Casimir bounds for Mn₁₅ as a tube of 3 stacked pentagons

Sites 1, 3, 5, 11, 13, 15 are Mn³⁺ (s = 2); sites 2, 4, 6…10, 12, 14 are Mn²⁺ (s = 5/2). H = Σ J Sᵢ·Sⱼ over 25 bonds (model values, cm⁻¹):
J = 6 on 1–2, 1–6, 2–3, 3–4, 3–8, 4–5, 5–10, 6–11, 8–13, 10–15, 11–12, 12–13, 13–14, 14–15
J = 4 on 1–5, 6–7, 6–10, 7–8, 8–9, 9–10, 11–15
J = 3 on 2–7, 4–9, 7–12, 9–14
Bound E₀, the lowest of its 1.6×10¹¹ energies, by splitting H into solvable pieces.

Bounds, including those in the coupled state's steps, are rounded outwards (lower ones down, upper ones up). Gaps, the slack and its shares come from the printed numbers.

If H is a sum of pieces, E₀ is at least the sum of their lowest eigenvalues. S(A) sums the spins on the sites A, so S(A)² = Σ s(s+1) + 2Σ Sᵢ·Sⱼ. Two such spins of sizes a and b, coupled to c (written a ⊗ b → c), have S(A)·S(B) = [c(c+1) − a(a+1) − b(b+1)]/2. Images are under the 4 symmetries generated by (1 5)(2 4)(6 10)(7 9)(11 15)(12 14) and (1 11)(2 12)(3 13)(4 14)(5 15).

Minimizing each bond, E₀ ≥ −14×6×2×(5/2 + 1) − 2×4×2×(2 + 1) − 4×3×(5/2)×(5/2 + 1) − 5×4×(5/2)×(5/2 + 1) = −916. That would need S₇·S(2,6,8,12) = −4×8.75 = −35, below its minimum −27.5.

A star is a site with some of its neighbours. A linear program shares the couplings among stars:
  2 S₆·S(1,7,10,11) ≥ −2×(5/2)×(9 + 1) = −50; likewise S₁₀·S(5,6,9,15)
  2 S₈·S(3,7,9,13) ≥ −2×(5/2)×(9 + 1) = −50
  2 S₁·S(2,5,6) ≥ −2×2×(7 + 1) = −32; likewise S₅·S(1,4,10), S₁₁·S(6,12,15) and S₁₅·S(10,11,14)
  2 S₂·S(1,3,7) ≥ −2×(5/2)×(13/2 + 1) = −37.5; likewise S₄·S(3,5,9), S₁₂·S(7,11,13) and S₁₄·S(9,13,15)
  4 S₃·S(2,4,8) ≥ −4×2×(15/2 + 1) = −68; likewise S₁₃·S(8,12,14)
  S₇·S(2,6,8) ≥ −(5/2)×(15/2 + 1) = −21.25; likewise S₇·S(6,8,12), S₉·S(4,8,10) and S₉·S(8,10,14)
  2 S₁·S(2,6) ≥ −2×2×(5 + 1) = −24; likewise S₅·S(4,10), S₁₁·S(6,12) and S₁₅·S(10,14)
Pairs in several pieces get their full J: 3×2 = 6 on 1–2, 1–6; 2×2 = 4 on 1–5, 6–10; 4 + 2 = 6 on 2–3, 3–8; 2 + 1 = 3 on 2–7; 2 + 2×1 = 4 on 6–7, 7–8 (and pairs equivalent by symmetry). So E₀ ≥ −2×50 − 50 − 4×32 − 4×37.5 − 2×68 − 4×21.25 − 4×24 = −745. Bicliques such as S(1,7)·S(2,6) gain nothing.

Any state's mean energy bounds E₀ from above. A collinear state with 2, 4, 6, 8, 10, 12, 14 down frustrates 1–5, 6–10, 11–15 and gives −14×30 − 4×25 − 4×18.75 + 2×16 + 25 = −538. In a coupled state Sᵢ acts as gᵢS(A) (projection theorem), with g = 1 at first. Joining A to B adds the energy K times the product S(A)·S(B), where K = Σ J gᵢgⱼ over the bonds between them:
  Align S(1,7,13) to 13/2: g = 4/13 for s = 2 and 5/13 for s = 5/2.
  Align S(2,8,14) to 15/2: g = 1/3.
  Align S(3,9,15) to 13/2: g = 4/13 for s = 2 and 5/13 for s = 5/2.
  Align S(4,10) to 5: g = 1/2.
  Align S(6,12) to 5: g = 1/2.
  S(4,10) with S₅, 5 ⊗ 2 → 3: product (12 − 30 − 6)/2 = −12, K = 2×6×(1/2) = 6, energy −72; g scales by (30 − 12)/12 = 3/2 and −1/2.
  S(6,12) with S₁₁, 5 ⊗ 2 → 3: product (12 − 30 − 6)/2 = −12, K = 2×6×(1/2) = 6, energy −72; g scales by (30 − 12)/12 = 3/2 and −1/2.
  S(3,9,15) with S(4,5,10), 13/2 ⊗ 3 → 7/2: product (15.75 − 48.75 − 12)/2 = −22.5, K = 2×6×(4/13)×(3/4) + 3×(5/13)×(3/4) + 4×(5/13)×(3/4) = 249/52, energy < −107.740; g scales by (48.75 − 22.5)/15.75 = 5/3 and −2/3.
  S(2,8,14) with S(3,4,5,9,10,15), 15/2 ⊗ 7/2 → 4: product (20 − 63.75 − 15.75)/2 = −29.75, K = 3×6×(1/3)×(20/39) + 4×(1/3)×(25/39) + 3×(1/3)×(25/39) = 535/117, energy < −136.036; g scales by (63.75 − 29.75)/20 = 17/10 and −7/10.
  S(2,3,4,5,8,9,10,14,15) with S(6,11,12), 4 ⊗ 3 → 7: product (56 − 20 − 12)/2 = 12, K = 4×(7/20)×(3/4) + 4×(−1/2)×(−14/39) = 1379/780, energy 1379/65; g scales by (20 + 12)/56 = 4/7 and 3/7.
  S(1,7,13) with S(2…6,8…12,14,15), 13/2 ⊗ 7 → 1/2: product (0.75 − 48.75 − 56)/2 = −52, K = 8287/1820, energy −8287/35.
So E₀ ≤ −2×72 − 107.740 − 136.036 + 1379/65 − 8287/35 < −603.33, with S = 1/2.

method | certified E₀ | relative gap to −649.72
25 bonds | ≥ −916.00 | 41%
+ 95 stars | ≥ −745.00 | 15%
+ 10 bicliques | ≥ −745.00 | 15%
+ mixtures of S(A)², S(B)², S(A)·S(B) on pairs, ≤ 6 connected sites, stars or bicliques (0.6 s) | ≥ −706.39 | 8.7%
SDP, ⟨O†O⟩ ≥ 0 for O linear in the spins (34 moments, <0.1 s) | ≥ −831.22 | 28%
SDP, O quadratic (1509 moments, 4 s) | ≥ −658.48 | 1.3%
collinear | ≤ −538.00 | 17%
coupled | ≤ −603.33 | 7.1%
matrix-product state (80 multiplets kept, S = 1/2, 7 s) | ≤ −649.72 | 0

Uncertified ⟨Sᵢ·Sⱼ⟩, averaged over images, in the matrix-product state (coupled state in brackets): −5.37 (−5.57) on 1–2, −1.93 (2.14) on 1–5, −5.60 (−5.58) on 1–6, −4.84 (−5.15) on 2–3, −6.70 (−6.44) on 2–7, −5.45 (−5.13) on 3–8, −5.59 (−6.46) on 6–7, −4.37 (3.15) on 6–10, −5.87 (−6.42) on 7–8. The last split's slack, −649.72 + 745 = 95.28, divides among its pieces by how far their means in that state (from unrounded correlations) exceed their minima:
piece | mean | minimum | share with images
2 S₁·S(2,5,6) | −25.8 | −32 | 26%
2 S₆·S(1,7,10,11) | −42.3 | −50 | 16%
4 S₃·S(2,4,8) | −60.5 | −68 | 16%
2 S₂·S(1,3,7) | −33.8 | −37.5 | 16%
S₇·S(2,6,8) | −18.2 | −21.25 | 13%
2 S₁·S(2,6) | −21.9 | −24 | 9%
2 S₈·S(3,7,9,13) | −45.3 | −50 | 5%
Rounding makes the shares total 101%.